Boundary terms in a cluster bound for the t–J model on the Shastry–Sutherland lattice at n = 3/4

Spin-½ electrons move on an infinite two-dimensional lattice with sites A, B, C and D in each cell, and the operators c are projected so that no site is doubly occupied. Each cell's bonds, with the far end's cell offset in brackets, are of two types:
  α (sides): A–B, A–C, B–D, C–D, B–A(1,0), D–C(1,0), C–A(0,1), D–B(0,1)
  β (dimers): A–D, B–C(1,−1)
Each site has five bonds.

  H = Σ_bonds [−t T_ij + J(S_i·S_j − (1/4) n_i n_j)],

with T_ij = Σ_σ (c†_iσ c_jσ + h.c.), n_i = n_i↑ + n_i↓ and S_i the spin at i. Here t = 1 and J = 1.5. There are n = 3/4 electrons per site, or 3 per cell, and e is the ground-state energy per site.

Take the cluster A01 B01 D01 B02 C10 A11 C11 D11, with sites numbered 1 to 8 in that order. Sites are named by position, so B10 is site B of cell (1,0). Which equalities between the means of equivalent operators raise its lower bound on e most, once the weights of H's own terms are optimized?

Bounds are rounded outwards (lower ones down, upper ones up). Gaps and percentages come from the printed numbers.

Averaging a ground state over the lattice's symmetries keeps its energy and gives equivalent terms equal means. All sites are equivalent. So if a cluster operator h has the same total coefficient, for each type of term, as one cell of H − μ Σ n_i, then 4e − 3μ = ⟨h⟩, which is at least the lowest level λ of h over all sectors of particle number and Sᶻ. Each bound has its own best μ, and a cluster's means refer to a mixture of the lowest states of h with the right density. The cluster has the bonds α 12 23 26 34 37 56 67 78, β 13 25 47 68. Equal weights give
  h = −(T_12 + T_23 + T_26 + T_34 + T_37 + T_56 + T_67 + T_78) − 0.5(T_13 + T_25 + T_47 + T_68) + 1.5(S_1·S_2 + S_2·S_3 + S_2·S_6 + S_3·S_4 + S_3·S_7 + S_5·S_6 + S_6·S_7 + S_7·S_8) − 0.375(n_1 n_2 + n_2 n_3 + n_2 n_6 + n_3 n_4 + n_3 n_7 + n_5 n_6 + n_6 n_7 + n_7 n_8) + 0.75(S_1·S_3 + S_2·S_5 + S_4·S_7 + S_6·S_8) − 0.1875(n_1 n_3 + n_2 n_5 + n_4 n_7 + n_6 n_8) − μ[0.5(n_1 + n_2 + n_3 + n_4 + n_5 + n_6 + n_7 + n_8)],
and e ≥ −2.1851 at μ ≈ −0.05. The largest sector has 560 states. Some of the means that should agree are (uncertified)
  T_12 0.430, T_23 0.318;
  S_1·S_2 −0.325, S_2·S_3 −0.112;
  n_1 n_2 0.526, n_2 n_3 0.559;
  n_1 0.734, n_2 0.766.
The optimized weights, at μ = −0.29, round to
  h = −1.58(T_12 + T_34 + T_56 + T_78)/4 − 6.42(T_23 + T_26 + T_37 + T_67)/4 − 2(T_13 + T_25 + T_47 + T_68)/4 + 2.95(S_1·S_2 + S_3·S_4 + S_5·S_6 + S_7·S_8)/4 + 9.05(S_2·S_3 + S_2·S_6 + S_3·S_7 + S_6·S_7)/4 + 3(S_1·S_3 + S_2·S_5 + S_4·S_7 + S_6·S_8)/4 − 5.44(n_1 n_2 + n_3 n_4 + n_5 n_6 + n_7 n_8)/4 + 2.44(n_2 n_3 + n_2 n_6 + n_3 n_7 + n_6 n_7)/4 − 0.75(n_1 n_3 + n_2 n_5 + n_4 n_7 + n_6 n_8)/4 + 4.09(n_1 + n_4 + n_5 + n_8)/4 − 2.93(n_2 + n_3 + n_6 + n_7)/4.
With 0, 1, 2, … electrons the lowest levels are about 0.00, −4.10, −6.96, −6.97, −7.311, −7.25, −7.329, −7.322, −7.26. The proved minimum gives e ≥ [−7.3286 − 0.29 × 3]/4 ≥ −2.0497.

Upper bounds come from trial states. Uncorrelated sites, filled at random, have energy −135/256. A Fermi sea with one fixed spin direction on each site in a tripled cell (a net spin of 0.04 per site, densities that differ by up to 0.65 on equivalent sites) gives e ≤ −1.2378. Separate strips holding 13/15 of the bonds, in matrix-product states of bond dimension 120, give e ≤ −1.6693. A gap is the distance from a lower bound to −1.6693, relative to the energy −135/256 + 1.6693 ≈ 1.1420 gained over the uncorrelated sites.

If operators F and G are equivalent in the lattice, a multiple of F − G may be added to h, and the best one forces ⟨F⟩ = ⟨G⟩. Below, operators are averaged over the permutations generated by (1 4 8 5)(2 3 7 6). We write S_ij = ½ c†_i σ c_j + h.c. (σ being the Pauli matrices). For the five types of operator whose means disagree most, among simple ones on up to three orbitals, imposing just the most violated relation gives
  T_14 − T_17, with mean 0.309: e ≥ −2.0278;
  n_2 T_15 − n_2 T_35, with mean 0.307: e ≥ −2.0270;
  n_2 T_58 − n_1 T_35, with mean 0.303: e ≥ −2.0276;
  S_2·S_35 − S_2·S_15, with mean 0.120: e ≥ −2.0241;
  S_2·S_68 − S_1·S_25, with mean 0.090: e ≥ −2.0338.
Each step below makes such trials and keeps the best, reoptimizing all coefficients. An arrow is a translation, and ~ another symmetry.
step | F | G | their sites | ⟨F⟩, ⟨G⟩ before | both after | lower bound | its rise as a share of the starting gap
1 | S_2·S_35 | S_2·S_15 | B01 D01 C10 ~ B01 A01 C10 | −0.041, −0.161 | −0.064 | −2.0241 | 6.7%
2 | S_1·S_37 | S_1·S_34 | A01 D01 C11 ~ A01 D01 B02 | 0.011, −0.029 | −0.005 | −2.0203 | 1.0%
3 | n_2 T_35 | n_2 T_15 | B01 D01 C10 ~ B01 A01 C10 | −0.088, −0.117 | −0.103 | −2.0187 | 0.4%
4 | S_1·S_7 | S_1·S_4 | A01 C11 ~ A01 B02 | 0.020, 0.0002 | 0.017 | −2.0183 | 0.1%
5 | n_1 T_23 | n_2 T_56 | A01 B01 D01 ~ B01 C10 A11 | 0.311, 0.301 | 0.302 | −2.0145 | 1.0%
6 | n_1 S_3·S_7 | n_1 S_3·S_4 | A01 D01 C11 ~ A01 D01 B02 | −0.139, −0.147 | −0.141 | −2.0142 | 0.1%
7 | n_1 n_3 n_7 | n_1 n_2 n_5 | A01 D01 C11 ~ A01 B01 C10 | 0.343, 0.332 | 0.343 | −2.0135 | 0.2%
8 | S_2·S_68 | S_1·S_25 | B01 A11 D11 ~ A01 B01 C10 | −0.031, −0.042 | −0.034 | −2.0128 | 0.2%
9 | n_2 T_58 | n_1 T_35 | B01 C10 D11 ~ A01 D01 C10 | −0.075, −0.085 | −0.076 | −2.0124 | 0.1%

At step 5 the largest mismatch, 0.011 between n_1 S_3·S_7 and n_1 S_3·S_4, would have gained 0.0007, against 0.0038 for the one kept.

Optimizing the weights of H's terms imposes 4 relations and gives −2.0497. Whole families add to that:
family | more relations | lower bound | share of that gap closed
+ S_k·S_ij | 5 | −2.0197 | 7.9%
+ n_k T_ij | 5 | −2.0204 | 7.7%
+ T_ij | 1 | −2.0278 | 5.8%
+ n_k S_i·S_j | 5 | −2.0351 | 3.8%
+ S_i·S_j | 1 | −2.0400 | 2.5%
+ n_k n_i n_j | 1 | −2.0438 | 1.6%
+ n_i n_j | 1 | −2.0442 | 1.4%
+ the families on up to two orbitals together | 3 | −2.0255 | 6.4%
+ the families on up to three orbitals together | 19 | −2.0114 | 10%
The single families' largest mismatches at the optimized weights are S_2·S_35 −0.041 against S_2·S_15 −0.161; n_2 T_15 0.094 against n_2 T_35 −0.213; T_14 0.107 against T_17 −0.202; n_1 S_3·S_4 −0.119 against n_1 S_3·S_7 −0.149; S_1·S_7 0.050 against S_1·S_4 0.006; n_1 n_3 n_7 0.338 against n_1 n_2 n_5 0.303; n_1 n_7 0.545 against n_1 n_4 0.510.
The last row took 0.5 s from a warm start, and the nine chosen relations reach 97% of its gain over their starting point.

The gap 0.3421 of the best bound splits among the terms of H by the difference of their uncertified means:
term | coefficient per site | mean in the bound | in the best trial state | part of the gap
T_ij on α bonds | −2 | 0.33111 | 0.25466 | 0.1529
S_i·S_j on α bonds | 3 | −0.18933 | −0.10704 | 0.2469
n_i n_j on α bonds | −0.75 | 0.53282 | 0.54317 | −0.0078
T_ij on β bonds | −0.5 | 0.38980 | 0.37879 | 0.0055
S_i·S_j on β bonds | 0.75 | −0.11977 | −0.19075 | −0.0532
n_i n_j on β bonds | −0.1875 | 0.51596 | 0.52828 | −0.0023
These approximate parts add up to 0.3420.

Result: −2.0114 ≤ e ≤ −1.6693, a gap of 30%. The lower bound comes from adding the families on up to three orbitals together, by a separate certificate that is not shown. The best mean-field energy found, −1.2378, is too high by 0.4315 to 0.7736.